Casimir bounds for a Heisenberg magnet in a field on an infinite decorated chain of five sites per cell

Site i has spin sᵢ and spin vector Sᵢ (ħ = 1). H is the sum of h over all shifts of the site numbers by multiples of 5. Enclose the ground-state energy per cell, e₀, for
  h = 3S₁·S₂ + 3S₂·S₄ + S₂·S₅ + S₃·S₅ + 2S₄·S₈ + 3S₄·S₁₀ + S₅·S₇ − 7(S₁ᶻ + S₂ᶻ + S₃ᶻ + S₄ᶻ + S₅ᶻ), with spin 1 on sites 1 and 3; 1/2 on sites 2, 4 and 5

Bounds are rounded outwards (lower ones down, upper ones up). Percentages come from the rounded numbers as printed.

Giving each term its own lowest eigenvalue, e₀ ≥ −73/2. Larger blocks can do better, and the addition of angular momenta solves some of them. Translates of a term count as the same term.

If the spins of two groups of sites add up to p ≥ q, the scalar product of their spin vectors is at least −q(p + 1). Two groups of sites whose spins add up to p and q have, at total spin S, a scalar product of at least [S(S+1) − p(p+1) − q(q+1)]/2. When a block's field μ equals one of its allowed values of S, S(S+1)/2 − μS is least there. Allowing single bonds to take shares of the field, write h as the sum of the left sides in
  (1/3)(−S₃·S₅) ≥ −1/6
  (1/3)(−S₄·S₈) ≥ −1/6
  (5/2)(−S₁ᶻ) ≥ −5/2
  (3/2)(−S₃ᶻ) ≥ −3/2
  3[S₁·S₂ − (3/2)(S₁ + S₂)ᶻ] ≥ 3[(15/4 − 2 − 3/4)/2 − 9/4] = −21/4
  S₇·S₅ − (S₅ + S₇)ᶻ ≥ (2 − 2·(3/4))/2 − 1 = −3/4
  (5/2)S₂·S₄ ≥ −(5/2)·(1/2)·(3/2) = −15/8
  (1/2)[S₂·S₄ − (S₂ + S₄)ᶻ] ≥ (1/2)[(2 − 2·(3/4))/2 − 1] = −3/8
  S₂·S₅ − (S₂ + S₅)ᶻ ≥ −3/4
  (7/3)[S₈·S₄ − (3/2)(S₄ + S₈)ᶻ] ≥ (7/3)[(15/4 − 2 − 3/4)/2 − 9/4] = −49/12
  (4/3)[S₃·S₅ − (3/2)(S₃ + S₅)ᶻ] ≥ (4/3)[(15/4 − 2 − 3/4)/2 − 9/4] = −7/3
  3[S₄·S₁₀ − (S₄ + S₁₀)ᶻ] ≥ 3[(2 − 2·(3/4))/2 − 1] = −9/4
The shared terms add up: −1/3 + 4/3 = 1 for S₃·S₅; −1/3 + 7/3 = 2 for S₄·S₈; −5/2 − 3·(3/2) = −7 for S₁ᶻ; −3/2 − (7/3)·(3/2) − (4/3)·(3/2) = −7 for S₃ᶻ; −3·(3/2) − 1 − 1/2 − 1 = −7 for S₂ᶻ; −1 − 1 − (4/3)·(3/2) − 3 = −7 for S₅ᶻ; 5/2 + 1/2 = 3 for S₂·S₄; −1/2 − (7/3)·(3/2) − 3 = −7 for S₄ᶻ. So e₀ ≥ −22.

Allowing stars (a site with some of its neighbours), write h as the sum of the left sides in
  (63/26)(−S₁ᶻ) ≥ −63/26
  (3/2)(−S₃ᶻ) ≥ −3/2
  (37/13)[S₁·S₂ − (3/2)(S₁ + S₂)ᶻ] ≥ (37/13)[(15/4 − 2 − 3/4)/2 − 9/4] = −259/52
  (3/13)[S₇·S₅ − (S₅ + S₇)ᶻ] ≥ (3/13)[(2 − 2·(3/4))/2 − 1] = −9/52
  (55/26)[S₂·S₄ − (S₂ + S₄)ᶻ] ≥ (55/26)[(2 − 2·(3/4))/2 − 1] = −165/104
  (1/13)[S₂·S₅ − (S₂ + S₅)ᶻ] ≥ (1/13)[(2 − 2·(3/4))/2 − 1] = −3/52
  S₃·S₅ − (3/2)(S₃ + S₅)ᶻ ≥ (15/4 − 2 − 3/4)/2 − 9/4 = −7/4
  (23/26)[S₄·S₁₀ − (S₄ + S₁₀)ᶻ] ≥ (23/26)[(2 − 2·(3/4))/2 − 1] = −69/104
  (2/13)[S₂·(S₁ + S₅) − 2(S₁ + S₂ + S₅)ᶻ] ≥ (2/13)[(6 − 3/4 − 15/4)/2 − 4] = −1/2
  (10/13)S₇·(S₅ + S₉ + S₁₀) ≥ −(10/13)·(1/2)·(5/2) = −25/26
  (3/26)S₄·(S₂ + S₁₀) ≥ −(3/26)·(1/2)·2 = −3/26
  2[S₄·(S₈ + S₁₀) − 2(S₄ + S₈ + S₁₀)ᶻ] ≥ 2[(6 − 3/4 − 15/4)/2 − 4] = −13/2
Here −63/26 − (37/13)·(3/2) − (2/13)·2 = −7 for S₁ᶻ; −3/2 − 1·(3/2) − 2·2 = −7 for S₃ᶻ; 37/13 + 2/13 = 3 for S₁·S₂; −(37/13)·(3/2) − 3/13 − 55/26 − 1/13 − (2/13)·2 = −7 for S₂ᶻ; 3/13 + 10/13 = 1 for S₅·S₇; −3/13 − 1/13 − 1·(3/2) − 23/26 − (2/13)·2 − 2·2 = −7 for S₅ᶻ; 55/26 + 10/13 + 3/26 = 3 for S₂·S₄; −55/26 − 23/26 − 2·2 = −7 for S₄ᶻ; 1/13 + 2/13 + 10/13 = 1 for S₂·S₅; 23/26 + 3/26 + 2 = 3 for S₄·S₁₀. So e₀ ≥ −1103/52 ≥ −21.2116.

Over all pairs of a group with total spin S, Σ Sᵢ·Sⱼ = [S(S+1) − Σ sᵢ(sᵢ+1)]/2. Allowing fully connected groups, write h as the sum of the left sides in
  2(−S₁ᶻ) ≥ −2
  3(−S₃ᶻ) ≥ −3
  2[S₁·S₂ − (3/2)(S₁ + S₂)ᶻ] ≥ 2[(15/4 − 2 − 3/4)/2 − 9/4] = −7/2
  (1/2)S₂·S₄ ≥ −(1/2)·(1/2)·(3/2) = −3/8
  2[S₂·S₄ − (S₂ + S₄)ᶻ] ≥ 2[(2 − 2·(3/4))/2 − 1] = −3/2
  S₄·S₁₀ − (S₄ + S₁₀)ᶻ ≥ −3/4
  (1/2)[S₇·(S₅ + S₆) − 2(S₅ + S₆ + S₇)ᶻ] ≥ (1/2)[(6 − 3/4 − 15/4)/2 − 4] = −13/8
  (1/2)[S₂·(S₁ + S₅) − 2(S₁ + S₂ + S₅)ᶻ] ≥ −13/8
  (1/2)S₇·(S₅ + S₉ + S₁₀) ≥ −(1/2)·(1/2)·(5/2) = −5/8
  S₄·(S₈ + S₁₀) − 2(S₄ + S₈ + S₁₀)ᶻ ≥ (6 − 3/4 − 15/4)/2 − 4 = −13/4
  S₄·S₈ + S₄·S₁₀ + S₈·S₁₀ − 2(S₄ + S₈ + S₁₀)ᶻ ≥ (6 − 2·(3/4) − 2)/2 − 4 = −11/4
Here −2 − 2·(3/2) − (1/2)·2 − (1/2)·2 = −7 for S₁ᶻ; −3 − 1·2 − 1·2 = −7 for S₃ᶻ; 2 + 1/2 + 1/2 = 3 for S₁·S₂; −2·(3/2) − 2 − (1/2)·2 − (1/2)·2 = −7 for S₂ᶻ; 1/2 + 2 + 1/2 = 3 for S₂·S₄; −2 − 1 − 1·2 − 1·2 = −7 for S₄ᶻ; 1 + 1 + 1 = 3 for S₄·S₁₀; −1 − (1/2)·2 − (1/2)·2 − 1·2 − 1·2 = −7 for S₅ᶻ; 1/2 + 1/2 = 1 for S₅·S₇, S₂·S₅; 1 + 1 = 2 for S₄·S₈. So e₀ ≥ −21.

For an upper bound, take the state, repeated every five sites, with
  S₁ + S₄ (spin 3/2) and S₂ coupled to spin 1 up, with scalar product −5/4 and ⟨S₁ᶻ⟩ = 5/6, ⟨S₂ᶻ⟩ = −1/4, ⟨S₄ᶻ⟩ = 5/12
  S₃ᶻ = 1, S₅ᶻ = 1/2
In a group of sites at its largest spin p, Sᵢ acts as sᵢ/p times the group's spin, and an inner bond gives sᵢsⱼ. The moments follow from a rule: if spins p and q are coupled to total spin S with Sᶻ = S, the first has the mean z component [S(S+1) + p(p+1) − q(q+1)]/(2S + 2). A bond between separate factors of the state gives ⟨Sᵢᶻ⟩⟨Sⱼᶻ⟩. This gives ⟨h⟩ = 3·(−5/6) + 3·(−5/12) + (−1/4)·(1/2) + 1/2 + 2·(5/12) + 3·(5/12)·(1/2) + (1/2)·(−1/4) − 7·(5/2) = −469/24 ≤ −19.5416.

Hence −21 ≤ e₀ ≤ −19.5416, a gap of 7.5% of the trial energy's depth below the spectrum's mean (at 0).